Three lower bounds compared for a quadratic-plus-quartic potential in three dimensions

(a) A particle in three dimensions has H = −∇² + V with V = r⁴ + 9r² (ħ²/2m = 1). E₀ is its lowest energy with angular momentum ℓ = 1. Bound E₀ by a solvable potential, by a factorization and by Temple's inequality.
(b) As in (a), with V = 2r⁴ + 9r².

Bounds are rounded outwards (lower ones down, upper ones up), and energy variances are rounded up. Gaps, percentages and ratios of misses come from the rounded numbers as printed.

(a) Writing ψ = rYf(r), with Y a spherical harmonic, makes f a radial function in 5 dimensions, with ∇²f = f″ + 4f′/r and weight r⁴.

The harmonic potential V₀ = 169r²/16 has levels eₙ = (13/4)(4n + 5). Since
  V − V₀ + 5/8 = r⁴ − 25r²/16 + 5/8 = (r² − 25/32)² + 15/1024 ≥ 0
min–max gives E₀ ≥ 65/4 − 5/8 = 125/8.

For real W(r), integrating ‖f′ + Wf‖² by parts gives H = A†A + U, with A = d/dr + W and U = V + div W − W², where div W = W′ + 4W/r (it is enough to treat f that vanish near r = 0). As A†A ≥ 0, E₀ ≥ inf U, and a number lies under U if the difference can be written with no negative term. With W = br² + ar, U = (1 − b²)r⁴ − 2abr³ + (9 − a²)r² + 6br + 5a, and inf U is largest near a = 3.15 and b = 0.145. For W = 3r²/20 + 63r/20,
  div W = 9r/10 + 63/4 and W² = 9r⁴/400 + 189r³/200 + 3969r²/400
  U = 391r⁴/400 − 189r³/200 − 369r²/400 + 9r/10 + 63/4
  U − 63/4 = r(r − 1)²(391r/400 + 13/20) + (9/25)r(r − 5/6)² ≥ 0
so E₀ ≥ 63/4 = 15.75.

Let E₁ be the next level in this sector. The harmonic potential V₀ = 49r²/4 has levels eₙ = (7/2)(4n + 5). Since
  V − V₀ + 8/3 = r⁴ − 13r²/4 + 8/3 = (r² − 13/8)² + 5/192 ≥ 0
min–max gives E₁ ≥ 63/2 − 8/3 = 173/6. If E₁ ≥ ρ, then (H − E₀)(H − ρ) ≥ 0, so a state of mean energy η < ρ and variance σ² gives Temple's bounds η − σ²/(ρ − η) ≤ E₀ ≤ η.

For f = φ = e^(−5r²/3), (H − 50/3)f = (r⁴ − 19r²/9)φ. Averaging over the normalized φ², ⟨rⁿ⁺²⟩/⟨rⁿ⟩ = 3(n + 5)/20, so ⟨r²⟩ = 3/4, ⟨r⁴⟩ = 63/80, ⟨r⁶⟩ = 1701/1600 and ⟨r⁸⟩ = 56133/32000. Then
  (f, (H − 50/3)f) = ⟨r⁴ − 19r²/9⟩ = 63/80 − 19/12 = −191/240
  ‖(H − 50/3)f‖² = ⟨r⁸ − 38r⁶/9 + 361r⁴/81⟩ = 56133/32000 − 3591/800 + 2527/720 = 223237/288000
so η = 50/3 − 191/240 = 3809/240 and σ² = 223237/288000 − (191/240)² = 319/2250. Thus E₀ ≥ 3809/240 − (319/2250)/(173/6 − 3809/240) > 15.8598.

So 15.8598 ≤ E₀ ≤ 15.8709, a gap of 0.070% of the height above the bottom of the well. Numerically (uncertified) E₀ ≈ 15.86589. On the same scale the lower bounds 15.6250, 15.7500 and 15.8598 miss it by 1.5%, 0.73% and 0.038%, and the upper by 0.032%. Here Temple's inequality comes 0.11589/0.00609 ≈ 19 times closer than the factorization.

(b) The harmonic potential V₀ = 49r²/4 has levels eₙ = (7/2)(4n + 5). Since
  V − V₀ + 4/3 = 2r⁴ − 13r²/4 + 4/3 = 2(r² − 13/16)² + 5/384 ≥ 0
min–max gives E₀ ≥ 35/2 − 4/3 = 97/6.

With W = br² + ar, U = (2 − b²)r⁴ − 2abr³ + (9 − a²)r² + 6br + 5a, and inf U is largest near a = 3.28 and b = 0.262. For W = 11r²/40 + 33r/10,
  div W = 33r/20 + 33/2 and W² = 121r⁴/1600 + 363r³/200 + 1089r²/100
  U = 3079r⁴/1600 − 363r³/200 − 189r²/100 + 33r/20 + 33/2
  U − 13071/800 = (r − 1)²(3079r²/1600 + 1627r/800 + 209/1600) + (49/400)(r − 1/2)² ≥ 0
so E₀ ≥ 13071/800 > 16.338.

The harmonic potential V₀ = 16r² has levels eₙ = 4(4n + 5). Since
  V − V₀ + 49/8 = 2r⁴ − 7r² + 49/8 = 2(r² − 7/4)² ≥ 0
min–max gives E₁ ≥ 36 − 49/8 = 239/8.

For f = φ = e^(−11r²/6), (H − 55/3)f = (2r⁴ − 40r²/9)φ. Averaging over the normalized φ², ⟨rⁿ⁺²⟩/⟨rⁿ⟩ = 3(n + 5)/22, so ⟨r²⟩ = 15/22, ⟨r⁴⟩ = 315/484, ⟨r⁶⟩ = 8505/10648 and ⟨r⁸⟩ = 25515/21296. Then
  (f, (H − 55/3)f) = ⟨2r⁴ − 40r²/9⟩ = 315/242 − 100/33 = −1255/726
  ‖(H − 55/3)f‖² = ⟨4r⁸ − 160r⁶/9 + 1600r⁴/81⟩ = 25515/5324 − 18900/1331 + 14000/1089 = 165235/47916
so η = 55/3 − 1255/726 = 12055/726 and σ² = 165235/47916 − (1255/726)² < 0.461. Thus E₀ ≥ 12055/726 − 0.461/(239/8 − 12055/726) > 16.569.

So 16.569 ≤ E₀ ≤ 16.605, a gap of 0.22% of the height above the bottom of the well. Numerically (uncertified) E₀ ≈ 16.5872. On the same scale the lower bounds 16.166, 16.338 and 16.569 miss it by 2.5%, 1.5% and 0.11%, and the upper by 0.11%. Here Temple's inequality comes 0.2492/0.0182 ≈ 14 times closer than the factorization.